Testing ten moments of three boson modes

The a are boson annihilation operators. Does any state have these means?
  (a) ⟨a₁†a₁⟩ = 1, ⟨a₂†a₁⟩ = 0.06, ⟨a₂†a₂⟩ = 0.26, ⟨a₃†a₁⟩ = 0.46, ⟨a₃†a₂⟩ = 0.18, ⟨a₃†a₃⟩ = 0.26, ⟨a₁†a₁²⟩ = 0.32, ⟨a₂†a₁²⟩ = 0.2, ⟨a₃†a₁²⟩ = 0.2, ⟨a₁†²a₁²⟩ = 0.32
  (b) ⟨a₁†a₁⟩ = 0.05, ⟨a₂†a₁⟩ = −0.05, ⟨a₂†a₂⟩ = 0.35, ⟨a₃†a₁⟩ = 0.2, ⟨a₃†a₂⟩ = −0.7, ⟨a₃†a₃⟩ = 1.5, ⟨a₁†a₁²⟩ = 0, ⟨a₂†a₁²⟩ = 0, ⟨a₃†a₁²⟩ = 0, ⟨a₁†²a₁²⟩ = 0.2
  (c) ⟨a₁†a₁⟩ = 1.3, ⟨a₂†a₁⟩ = 0.1, ⟨a₂†a₂⟩ = 0.1, ⟨a₃†a₁⟩ = −0.35, ⟨a₃†a₂⟩ = 0, ⟨a₃†a₃⟩ = 0.1, ⟨a₁†a₁²⟩ = −0.6, ⟨a₂†a₁²⟩ = −0.2, ⟨a₃†a₁²⟩ = 0.2, ⟨a₁†²a₁²⟩ = 0.8
  (d) ⟨a₁†a₁⟩ = 0.6, ⟨a₂†a₁⟩ = 0.22, ⟨a₂†a₂⟩ = 0.52, ⟨a₃†a₁⟩ = 0.38, ⟨a₃†a₂⟩ = −0.1, ⟨a₃†a₃⟩ = 0.26, ⟨a₁†a₁²⟩ = 0.16, ⟨a₂†a₁²⟩ = 0, ⟨a₃†a₁²⟩ = 0, ⟨a₁†²a₁²⟩ = 0.52

(a) For A = x₁·a₁ + x₂·a₂ + x₃·a₃ + x₄·a₁² with real x, every state has ⟨A†A⟩ = xᵀMx ≥ 0. Here Mᵢⱼ is the real part of ⟨Oᵢ†Oⱼ⟩, for the operators O in A. The given means are real, so the adjoint of each operator has the same mean:
  M₁₁ = ⟨a₁†a₁⟩; M₁₂ = ⟨a₂†a₁⟩; M₁₃ = ⟨a₃†a₁⟩; M₁₄ = ⟨a₁†a₁²⟩
  M₂₂ = ⟨a₂†a₂⟩; M₂₃ = ⟨a₃†a₂⟩; M₂₄ = ⟨a₂†a₁²⟩
  M₃₃ = ⟨a₃†a₃⟩; M₃₄ = ⟨a₃†a₁²⟩
  M₄₄ = ⟨a₁†²a₁²⟩
With the given numbers, M = [[1, 0.06, 0.46, 0.32], [0.06, 0.26, 0.18, 0.2], [0.46, 0.18, 0.26, 0.2], [0.32, 0.2, 0.2, 0.32]]. No principal 2 × 2 minor is negative. Completing squares,
  50xᵀMx = (1/4)(8x₁ + 5x₂ + 5x₃ + 8x₄)² + (1/108)(−28x₁ + 27x₂ + 11x₃)² + (2/513)(107x₁ + 38x₃)² − (340/19)x₁².

The squared forms are independent, so a negative coefficient makes xᵀMx negative for some x, and no state has these means. For example, A = a₁ + a₂ − 2a₃ demands 2⟨a₂†a₁⟩ − 4⟨a₃†a₁⟩ + ⟨a₁†a₁⟩ − 4⟨a₃†a₂⟩ + ⟨a₂†a₂⟩ + 4⟨a₃†a₃⟩ ≥ 0, but 2·0.06 − 4·0.46 + 1 − 4·0.18 + 0.26 + 4·0.26 = −0.14.

(b) With the given numbers, M = [[0.05, −0.05, 0.2, 0], [−0.05, 0.35, −0.7, 0], [0.2, −0.7, 1.5, 0], [0, 0, 0, 0.2]]. Completing squares,
  20xᵀMx = 4x₄² + (x₁ − x₂ + 4x₃)² + (2/3)(3x₂ − 5x₃)² − (8/3)x₃².

No state has these means: A = 2a₁ − 2a₂ − a₃ demands −8⟨a₂†a₁⟩ − 4⟨a₃†a₁⟩ + 4⟨a₁†a₁⟩ + 4⟨a₃†a₂⟩ + 4⟨a₂†a₂⟩ + ⟨a₃†a₃⟩ ≥ 0, but −8·(−0.05) − 4·0.2 + 4·0.05 + 4·(−0.7) + 4·0.35 + 1.5 = −0.1.

(c) With the given numbers, M = [[1.3, 0.1, −0.35, −0.6], [0.1, 0.1, 0, −0.2], [−0.35, 0, 0.1, 0.2], [−0.6, −0.2, 0.2, 0.8]]. Completing squares,
  20xᵀMx = 2(x₁ + x₂ − 2x₄)² + (1/2)(−7x₁ + 2x₃ + 4x₄)² − (1/2)(x₁ − 12x₄)² + 72x₄².

No state has these means: A = a₁ − 2a₂ + 4a₃ − a₁² demands −4⟨a₂†a₁⟩ + 8⟨a₃†a₁⟩ + ⟨a₁†a₁⟩ − 16⟨a₃†a₂⟩ + 4⟨a₂†a₂⟩ + 16⟨a₃†a₃⟩ + 4⟨a₂†a₁²⟩ − 8⟨a₃†a₁²⟩ − 2⟨a₁†a₁²⟩ + ⟨a₁†²a₁²⟩ ≥ 0, but −4·0.1 + 8·(−0.35) + 1.3 + 4·0.1 + 16·0.1 + 4·(−0.2) − 8·0.2 − 2·(−0.6) + 0.8 = −0.3.

(d) With the given numbers, M = [[0.6, 0.22, 0.38, 0.16], [0.22, 0.52, −0.1, 0], [0.38, −0.1, 0.26, 0], [0.16, 0, 0, 0.52]]. Completing squares,
  50xᵀMx = (2/13)(4x₁ + 13x₄)² + (1/13)(19x₁ − 5x₂ + 13x₃)² + (1/4069)(238x₁ + 313x₂)² − (57583/4069)x₁².

No state has these means: A = a₁ − a₂ − 2a₃ demands −2⟨a₂†a₁⟩ − 4⟨a₃†a₁⟩ + ⟨a₁†a₁⟩ + 4⟨a₃†a₂⟩ + ⟨a₂†a₂⟩ + 4⟨a₃†a₃⟩ ≥ 0, but −2·0.22 − 4·0.38 + 0.6 + 4·(−0.1) + 0.52 + 4·0.26 = −0.2.